Certified correlations of the spin-½ Heisenberg meta-phenylene chain

Each cell n ∈ ℤ has spins aₙ, bₙ, cₙ, dₙ, fₙ and gₙ of length ½ (ħ = 1), and

H = Σₙ [aₙ·bₙ + bₙ·cₙ + cₙ·fₙ + fₙ·gₙ + aₙ·dₙ + dₙ·gₙ + 0.75 gₙ·aₙ₊₁].

Bound the mean of O = aₙ·bₙ, averaged over n, in every ground state, and then other correlations.

Bounds, including those on probabilities, are rounded outwards (lower ones down, upper ones up). Widths and probabilities come from the printed bounds.

The spectrum of O runs from −0.75 to 0.25. A matrix-product state of bond dimension χ = 48 has energy at most U = −2.8585 per cell. A ground state of H is a trial state for H + tΣₙO, so if that operator's energy is at least L(t), then t⟨O⟩ ≥ L(t) − U.

For t = 0.5, that operator is the sum of the translates of

K = 1.5 a₂·b₂ + b₂·c₂ + c₂·f₂ + f₂·g₂ + a₂·d₂ + d₂·g₂ + 0.42 g₁·a₂ + 0.33 g₂·a₃.

The lowest sectors of K begin at −3.086 for total spin 0, −3.127 for 1 and −2.336 for 2. So ⟨O⟩ ≥ (−3.127 + 2.8585)/0.5 ≥ −0.537.

For t = −0.25, take

K = 0.75 a₂·b₂ + b₂·c₂ + c₂·f₂ + f₂·g₂ + a₂·d₂ + d₂·g₂ + 0.36 g₁·a₂ + 0.39 g₂·a₃.

The lowest sectors of K begin at −2.718 for total spin 0, −2.775 for 1 and −1.996 for 2. So ⟨O⟩ ≤ (−2.775 + 2.8585)/(−0.25) ≤ −0.334.

Averaged over translations, any state's density matrix on the consecutive sites a₁, b₁, c₁, d₁, f₁, g₁, a₂, b₂, c₂, d₂, f₂ (written a₁…f₂) has equal marginals on its first and last five spins. Minimizing the energy over all such matrices, at round values of t picked with hindsight from the optimization below, gives:

t | L(t) | ⟨O⟩
−0.5 | −2.687 | ≤ −0.343
−0.2 | −2.7878 | ≤ −0.353
−0.1 | −2.8278 | ≤ −0.307
0.2 | −2.9639 | ≥ −0.527
0.5 | −3.121 | ≥ −0.525
1 | −3.414 | ≥ −0.556

With t optimized for each side (in places only coarsely), and shown rounded, the interval closes as follows. Each row rests on separate certificates, which are not printed. Widths are fractions of the operator's spectral range.

best cluster tried of each length, by L(0) | L(0) | best t found (lower, upper) | ⟨O⟩ | width | time
a₁…a₂ | −2.938 | 1.04, −0.691 | −0.638 to −0.218 | 42% | 0.4 s
g₁…a₃ | −2.877 | 0.411, −0.34 | −0.535 to −0.341 | 19% | 0.2 s
f₁…a₃ | −2.877 | 0.412, −0.34 | −0.535 to −0.341 | 19% | 0.3 s
g₁…c₃ | −2.873 | 0.35, −0.30 | −0.522 to −0.351 | 17% | 1 s
a₁…f₂ | −2.871 | 0.33, −0.282 | −0.519 to −0.359 | 16% | 4 s

Without any U, a₁…f₂ allows −0.75 to 0.25; with U = −1.687 (χ = 1), −0.75 to 0.25; with U = −2.4 (χ = 2), −0.75 to 0.092; with U = −2.807 (χ = 4), −0.606 to −0.244.

The same method bounds other means. The last two columns, from the density matrix that gives L(0) and from the trial state, are uncertified.

operator | spectral range | proved on a₁…f₂ | width | at L(0) | trial state
aₙ·bₙ | 1 | −0.519 to −0.359 | 16% | −0.442 | −0.448
bₙ·cₙ | 1 | −0.546 to −0.386 | 16% | −0.469 | −0.468
aₙ·dₙ | 1 | −0.528 to −0.373 | 16% | −0.453 | −0.454
gₙ·aₙ₊₁ | 1 | −0.271 to −0.108 | 16% | −0.190 | −0.158
cₙ·dₙ | 1 | −0.291 to −0.153 | 14% | −0.222 | −0.226
dₙ·fₙ | 1 | 0.175 to 0.230 | 5.5% | 0.207 | 0.207
aₙ·cₙ | 1 | 0.168 to 0.226 | 5.8% | 0.201 | 0.202
fₙ·aₙ₊₁ | 1 | 0.054 to 0.169 | 12% | 0.117 | 0.092
bₙ·fₙ | 1 | 0.183 to 0.234 | 5.1% | 0.212 | 0.210

These averages over n have consequences. The spins aₙ and bₙ are entangled for at least some n, as −0.359 < −0.25, the limit for separable states, and form a singlet with mean probability 60.9 to 76.9%. The spins bₙ and cₙ are entangled for at least some n, as −0.386 < −0.25, and form a singlet with mean probability 63.6 to 79.6%. The spins aₙ and dₙ are entangled for at least some n, as −0.373 < −0.25, and form a singlet with mean probability 62.3 to 77.8%.